Lower bounds from smaller clusters, for an exciton on a neutral donor with hole mass 8 and electron mass 1

Four point charges move in continuous three-dimensional space, with H = Σ pᵢ²/2mᵢ + Σᵢ<ⱼ qᵢqⱼ/rᵢⱼ and ħ = 1. Particles 1 to 4 have charges +1, +1, −1, −1 and masses ∞, 8, 1, 1. E is the bottom of the spectrum, with identical particles symmetric in space. Labels such as 13 name groups of particles. Bound E by splitting H.

Bounds are rounded outwards (lower ones down, upper ones up). Gaps, and percentages of them, come from the printed numbers.

If H is split into pieces, E is at least the sum of their ground energies. An attraction −g/r with kinetic energy νk²/2, where the momentum k is conjugate to the separation, has the ground energy −g²/(2ν). An isolated pair has ν = 1/mᵢ + 1/mⱼ:
attracting pairs | g | ν | energy alone
13, 14 | 1 | 1 | −0.5
23, 24 | 1 | 1.125 | −4/9

Drop the repulsions (12, 34) and divide each particle's kinetic energy equally among its attractions. Rounded down, the pairs get ν₁₃ = ν₁₄ = 0.5; ν₂₃ = ν₂₄ = 0.5625, so E ≥ −½[2 × 1/0.5 + 2 × 1/0.5625] ≥ −3.7778. Better, particle 2 gives 0.5 to 23 and 0.5 to 24; 3 gives 0.53 to 13 and 0.47 to 23; 4 gives 0.53 to 14 and 0.47 to 24. Then ν₁₃ = ν₁₄ = 0.53; ν₂₃ = ν₂₄ = 0.5325, and E ≥ −½[2 × 1/0.53 + 2 × 1/0.5325] ≥ −3.7648.

Any combination Σcₙpₙ with cⱼ − cᵢ = 1 (and c₁ = 0) is conjugate to the separation of i and j. A semidefinite program picks
k₁₃ = 0.168p₂ + p₃ + 0.069p₄, ν₁₃ = 0.625
k₁₄ = 0.168p₂ + 0.069p₃ + p₄, ν₁₄ = 0.625
k₂₃ = −0.26p₂ + 0.74p₃ − 0.088p₄, ν₂₃ = 0.663
k₂₄ = −0.26p₂ − 0.088p₃ + 0.74p₄, ν₂₄ = 0.663
To three decimals, Σνk² is 0.125p₂² + 0.996p₃² + 0.996p₄², and twice the kinetic energy is 0.125p₂² + p₃² + p₄². Unrounded, the latter minus the former is positive semidefinite. So E ≥ −½[2 × 1/0.625 + 2 × 1/0.663] ≥ −3.1083.

A triple can also keep part of a repulsion. Each takes a positive part of the kinetic form, which fixes its three ν (rounded here, with their shares of the isolated values; the rest of each is spent in triples that lack that pair). Its energy is at least inf (hφ)/φ for its Hamiltonian h and any φ > 0 (Barta). Here log φ is a polynomial of 255 terms in compactified distances, and Bernstein expansions verify the infimum. With optimized shares:
134: potential −0.46/r₁₃ − 0.46/r₁₄ + 0.5/r₃₄, with ν₁₃ = 0.3223 (32%), ν₁₄ = 0.3223 (32%), ν₃₄ = 0.4743 (24%). Its pair 13 alone would have −0.3283, and the triple is above −0.33145.
234: potential −0.45/r₂₃ − 0.45/r₂₄ + 0.5/r₃₄, with ν₂₃ = 0.3401 (30%), ν₂₄ = 0.3401 (30%), ν₃₄ = 0.1473 (7.4%). Its pair 23 alone would have −0.2977, and the triple is above −0.30097.
123 (and likewise 124): potential −0.54/r₁₃ − 0.55/r₂₃ + 0.5/r₁₂, with ν₁₃ = 0.5625 (56%), ν₂₃ = 0.5941 (53%), ν₁₂ = 0.0039 (3.1%). Its pair 13 alone would have −0.2592, and the triple is above −0.32578.
So E ≥ −0.33145 − 0.30097 − 2 × 0.32578 ≥ −1.2840.

Alternatively, keep all six forces. At each distance R of its nuclei, a hydrogen molecule's electrons lie above the clamped curve W(R), which includes 1/R and is bounded below separately. Let −ε(s) be the resulting lower bound on the nuclear motion sk²/2 + W, so that ε(0) = 1.1746. Let 3 and 4 play the molecule's electrons, with an inverse mass of at least a = 1, and keep only the relative motion of 1 and 2, whose inverse masses, rounded down, add up to ν = 0.125. Scaling gives s = ν/a ≥ 0.12, and E ≥ −ε/a = −1.0824/1 ≥ −1.0824.

From above, 200 correlated Gaussians give E ≤ −1.0333, in ball arithmetic. Relative to that energy:
pieces | E ≥ | gap | seconds
pairs, equal shares | −3.7778 | 266% | –
pairs, tuned shares | −3.7648 | 264% | –
pairs, mixed momenta | −3.1083 | 201% | 0.01
triples | −1.2840 | 24% | 52
one hydrogen molecule | −1.0824 | 4.8% | –
Thus −1.0824 ≤ E ≤ −1.0333, from the row for one hydrogen molecule. Triples close 88% of the gap that pairs leave.

The rest is uncertified. The triples' own trial energies add up to −1.2749, so up to about 3.6% of their gap comes from bounding them, and the rest from the splitting. With the repulsions dropped, the best triples would give about −2.96. In the Gaussian state the repulsion is 0.559 (12) and 0.492 (34), or 51% of the pairs' gap of 2.0750. Each triple's mean in that state exceeds its bound. The last column is the loss, relative to |E|, of the best splitting without that triple and its copies.
triple | mean | excess, over all copies | loss without it
134 | −0.24123 | 0.09022 | 18%
234 | −0.20126 | 0.09971 | 17%
123 (×2) | −0.29543 | 0.06070 | 90%

The relaxations' optimal ⟨1/r⟩, beside the Gaussian state's:
pairs | coupling | pairs' optimum | triples' optimum | Gaussians
12 | +1 | dropped | 0.49 | 0.559
13, 14 | −1 | 1.60 | 0.84 | 0.816
23, 24 | −1 | 1.51 | 0.80 | 0.742
34 | +1 | dropped | 0.24 | 0.492